Lower bounds from spin-reflection positivity for a star with 8 arms in the attractive Hubbard model

The nine sites have one orbital each, and the eight bonds are 1–2, 1–3, 1–4, 1–5, 1–6, 1–7, 1–8 and 1–9. The Hamiltonian is H = −t Σ hᵢⱼ + U Σ nᵢ↑nᵢ↓, where hᵢⱼ = Σσ (c†ᵢσ cⱼσ + h.c.) hops along a bond. Here t = 1 and U = −2, so energies are in units of t.

E(N) is the lowest energy of this finite lattice model with N electrons. We certify E(4) and its even neighbours.

Bounds are rounded outwards (lower ones down, upper ones up), unless marked ≈. Differences and percentages come from the printed numbers.

Every multiplet of 4 electrons has a state with two of each spin. Its amplitudes form a 36×36 matrix W, indexed by the up and down occupations a and b. H acts as L(W) = TW + WT + D∘W, where T is the one-body operator for two spinless fermions, ∘ multiplies entries and D(a, b) = −2a·b. So D is minus a Gram matrix.

Replacing a Hermitian W by |W| can't raise that term and changes no other, so some lowest state has W₀ ⪰ 0 (Lieb). If W ≻ 0 and L(W) ⪰ eW, then E(4) tr(W₀W) = tr(W₀L(W)) ≥ e tr(W₀W). This matrix form of Barta's bound needs only 36×36 factorizations for 1,296 amplitudes. The one-electron levels are ±2.828 and 0 (seven times). W = 1 has L(W) = 2T − 4, so the lowest two give e ≈ 2×(−2.828) − 4 = −9.656. The best determinant found gives −8.15029 and a converged Lanczos vector −8.34680. Errors below are measured from the latter, as shares of the correlation energy between the two, 0.19651.

The matrix exp(−βT) is a number-projected BCS state, and multiplying its entries by exp(−gD), a Gutzwiller factor, keeps it positive. With tr W² = 1 and δ = 10⁻⁷ added to the diagonal, the largest e and the Rayleigh quotient bracket E(4) (a dash is below −100):

β | g = 0 | g = 0.05 | g = 0.1 | g = 0.2 | g = 0.3
0.3 | [−8.71, −6.9] | [−8.75, −6.7] | [−8.80, −6.6] | [−8.90, −6.2] | [−8.99, −5.9]
0.5 | [−10.4, −7.87] | [−8.57, −7.78] | [−8.58, −7.65] | [−8.67, −7.3] | [−8.77, −6.9]
0.7 | [−33, −8.19] | [−10.4, −8.17] | [−8.49, −8.12] | [−8.55, −7.91] | [−8.66, −7.58]
1.5 | [–, −8.24] | [−18.1, −8.303] | [−11.7, −8.334] | [−8.410, −8.292] | [−8.54, −8.10]
3 | [–, −8.21] | [−23, −8.287] | [−13.1, −8.325] | [−8.395, −8.301] | [−8.53, −8.13]
10 | [–, −8.21] | [−24, −8.287] | [−13.1, −8.325] | [−8.395, −8.301] | [−8.53, −8.13]

The best lower bound here, at β = 10 and g = 0.2, errs by 25%, and the best upper bound, at β = 1.5 and g = 0.1, by 6.5%. The latter state's own lower bound is worse than that of W = 1.

After 4 Lanczos steps, W's eigenvalues begin 0.375, 0.375, 0.375, 0.375 and 0.375. With δ = 10⁻⁷ it proves −8.34681 ≤ E(4) ≤ −8.34680, in <0.01 s. Other sectors go the same way.

N | size of W | free electrons | E(N) ≥ | E(N) ≤ | E(N) − E(N − 2)
2 | 9 | −5.656 | −6.3469 | −6.3468 | –
4 | 36 | −5.656 | −8.3469 | −8.3468 | [−2.0001, −1.9999]
6 | 84 | −5.656 | −10.3469 | −10.3468 | [−2.0001, −1.9999]
8 | 126 | −5.656 | −12.3469 | −12.3468 | [−2.0001, −1.9999]

So at N = 4 the next pair costs −0.0002 to 0.0002 more than the last, against 0.000 for free electrons.